Two unequal rooms joined by two doors

The hard box 0 < x < 18, 0 < y < 12 has a thin hard wall at x = 13, open for 1 < y < 3 and 8 < y < 9. Bound the lowest levels of the continuum −∇².

Bounds, including those on the lowest level's shift, are rounded outwards (lower ones down, upper ones up). Gaps, percentages and the shift come from the printed numbers.

Without the wall, the first levels are 13π²/1296 = 0.09900 and 25π²/1296 = 0.1904. With the doors shut, the first is 313π²/24336 = 0.12693895. At energy E, the mode sin qy with q = mπ/12 has κ = √(q² − E), and with unit value at the wall and zero at both ends, its slope drops there by D = κ(coth 13κ + coth 5κ).

Weinstein's method lowers the levels by relaxing ψ = 0 on the wall to the single condition ∫gψ dy = 0. Take g = 1 on (0, 0.75), 6 on (0.75, 1), 11 on (3, 3.25), 6 on (3.25, 7.75), 12 on (7.75, 8), 12 on (9, 9.25) and 2 on (9.25, 12), so that G = ∫g sin qy dy = [1 + 5 cos(3q/4) − 6 cos(q) + 11 cos(3q) − 5 cos(13q/4) + 6 cos(31q/4) − 12 cos(8q) + 12 cos(9q) − 10 cos(37q/4) − 2 cos(12q)]/q. At E = 0.126:

m | κ | D | G | G²/D ≤
1 | 0.2397104i | −9.358 | 34.260 | −125.4
2 | 0.3849 | 0.7866 | 0.225 | 0.1
3 | 0.7006 | 1.402 | −4.955 | 17.6
4 | 0.9852 | 1.971 | −4.324 | 9.5
5 | 1.260 | 2.520 | −0.257 | 0.1
6 | 1.530 | 3.060 | −2.311 | 1.8
7 | 1.798 | 3.596 | 4.861 | 6.6
8 | 2.064 | 4.128 | 6.118 | 9.1
9 | 2.3293 | 4.659 | 3.133 | 2.2
10 | 2.594 | 5.188 | 2.300 | 1.1

The later terms add at most 31.2, for a total of at most −46.1. A negative total means that the constraint removes the one level below E, so λ₁ ≥ 0.126. From above, let ψ solve −∇²ψ = Eψ in each room. Across the doors it is piecewise linear, with 0 at the ends and 5 at 1.5, 6 at 2, 6 at 2.5 and 5 at 8.5. Its transform is F = [−10 sin(q) + 8 sin(3q/2) + 2 sin(2q) + 12 sin(5q/2) − 12 sin(3q) − 10 sin(8q) + 20 sin(17q/2) − 10 sin(9q)]/q². At E = 0.1266:

m | κ | D | F | F²D ≤
1 | 0.2409587i | −26.30 | 6.257 | −1029
2 | 0.3841 | 0.7851 | 4.821 | 19
3 | 0.7002 | 1.402 | 8.922 | 112
4 | 0.9849 | 1.970 | 7.670 | 116
5 | 1.2597 | 2.519 | 0.906 | 3
6 | 1.530 | 3.060 | 1.343 | 6
7 | 1.7977 | 3.595 | −2.974 | 32
8 | 2.064 | 4.128 | −6.713 | 187
9 | 2.329 | 4.658 | −2.486 | 29
10 | 2.5937 | 5.187 | −3.665 | 70

The later terms add at most 299, for a total of at most −156. This has the sign of ∫|∇ψ|² − Eψ², so λ₁ ≤ 0.1266. With several functions of each kind the sums become matrices, whose negative eigenvalues count the levels. The first row below starts afresh, with a constant g on each piece of wall and a single hat function in each door, and later rows subdivide these, most finely near the wall's tips.

functions g, ψ | λ₁ | λ₂ | λ₃ | λ₄ | λ₁'s gap/shift | time
3, 2 | 0.12610 to 0.12659 | 0.2982 to 0.3007 | 0.3219 to 0.3317 | 0.443 to 0.457 | 99% | 0.1 s
13, 8 | 0.126399 to 0.126487 | 0.2997 to 0.3002 | 0.3310 to 0.3314 | 0.4523 to 0.4541 | 18% | 0.2 s
26, 16 | 0.126430 to 0.126453 | 0.2998 to 0.3000 | 0.3312 to 0.3313 | 0.4529 to 0.4535 | 4.6% | 0.3 s
53, 36 | 0.1264404 to 0.1264425 | 0.2999 to 0.3000 | 0.3312 to 0.3313 | 0.4531 to 0.4532 | 0.42% | 0.5 s

The shift of λ₁ from the shut room is 0.0004964 to 0.0004986, and the table divides by the first. That is 1.8% of what removing the wall would give, with 25% of it open.